Spectral gap of a quantum graph with nine vertices and 13 wires

The wires are AB, AC, AD, BE, BF, CD, DH, EF, EG, GH, GI of length 1; CE, FH of length 2. The Hamiltonian is −d²/dx², with ψ continuous and outgoing slopes that add up to zero at each vertex, so λ₁ = 0. Bound the gap λ₂. Which wire's length matters most?

Bounds are rounded outwards (lower ones down, upper ones up). Percentages and ratios come from the printed bounds.

Cutting GI disconnects the graph, so rearrangement compares it only with an interval of the same length 15 (Nicaise): λ₂ ≥ π²/225 ≥ 0.0438.

From above, take ψ linear on each wire, with A = −6, B = −1, C = −7, D = −5, E = 2, F = 2, G = 8, H = 3, I = 11.

wire | ℓ | ∫ψ′² | ∫ψ | ∫ψ²
AB | 1 | 25 | −7/2 | 43/3
AC | 1 | 1 | −13/2 | 127/3
AD | 1 | 1 | −11/2 | 91/3
BE | 1 | 9 | 1/2 | 1
BF | 1 | 9 | 1/2 | 1
CD | 1 | 4 | −6 | 109/3
CE | 2 | 81/2 | −5 | 26
DH | 1 | 64 | −1 | 19/3
EF | 1 | 0 | 2 | 4
EG | 1 | 36 | 5 | 28
FH | 2 | 1/2 | 5 | 38/3
GH | 1 | 25 | 11/2 | 97/3
GI | 1 | 9 | 19/2 | 91
all | 15 | 224 | 1/2 | 977/3

With its mean removed, λ₂ ≤ 224/(977/3 − (1/2)²/15) = 4480/6513 ≤ 0.6879.

On all such functions, ∫ψ′² − 0.66∫ψ² has the diagonal (2.34, 2.34, 1.62, 2.34, 2.4, 1.62, 2.34, 1.62, 0.78) and the off-diagonals −1.11 for ℓ = 1 and −0.72 for ℓ = 2. Of its pivots 2.34, 1.81, 0.941, −1.74, 3.61, 1.10, 1.93, 1.49, 0.062, one is negative, so these functions' gap exceeds 0.66. The rest of a general ψ vanishes at the vertices, adds its energy without a cross term, and costs at least π²/4. By Cauchy–Schwarz, 1/λ₂ ≤ 1/0.66 + 4/π², so λ₂ ≥ 0.5207. Dividing the wires into equal elements, the same two arguments give:

length | nodes | lower | upper | width/upper | time
1 | 11 | 0.631 | 0.675 | 6.5% | 2 ms
1/2 | 26 | 0.637 | 0.649 | 1.8% | 3 ms
1/4 | 56 | 0.6392 | 0.6419 | 0.42% | 4 ms
1/8 | 116 | 0.63960 | 0.64026 | 0.10% | 10 ms

On a wire of length ℓ, a solution of energy k² is fixed by its end values, which allows an exact count. The number of levels below k² is Σ⌊kℓ/π⌋ plus the number of negative Gaussian pivots of the vertex matrix with diagonal Σ cot kℓ and off-diagonals −1/sin kℓ.

Here every kℓ is below π, so only the pivots count.

k | pivots, A to I | count
0.79982 | 2.91, 2.25, 1.05, −2.81, 4.37, 1.15, 2.34, 1.64, 5.2×10⁻⁵ | 1
0.79983 | 2.91, 2.25, 1.05, −2.81, 4.37, 1.15, 2.34, 1.64, −1.1×10⁻⁵ | 2

The count alone gives 0.639712 ≤ λ₂ ≤ 0.639729, and its lower bound is 15 times the first one.

Shortening a wire cannot lower λ₂. Here each in turn loses a length of 1/2.

wire | trial ψ at its vertices | new λ₂ ≥ | new λ₂ ≤ | change of midpoint
CE | −7, 2 | 0.68579 | 0.68580 | +7.2%
DH | −5, 3 | 0.75149 | 0.75150 | +17%
EG | 2, 8 | 0.69892 | 0.69893 | +9.3%
AB | −6, −1 | 0.69008 | 0.69009 | +7.9%
GH | 8, 3 | 0.69379 | 0.69380 | +8.5%
BE | −1, 2 | 0.65290 | 0.65291 | +2.1%
BF | −1, 2 | 0.65671 | 0.65672 | +2.7%
GI | 8, 11 | 0.70841 | 0.70842 | +11%
CD | −7, −5 | 0.68259 | 0.68260 | +6.7%
AC | −6, −7 | 0.68444 | 0.68445 | +7.0%
AD | −6, −5 | 0.67222 | 0.67223 | +5.1%
FH | 2, 3 | 0.65049 | 0.65051 | +1.7%
EF | 2, 2 | 0.64326 | 0.64327 | +0.55%

Among these, the largest rise is 17%, for DH.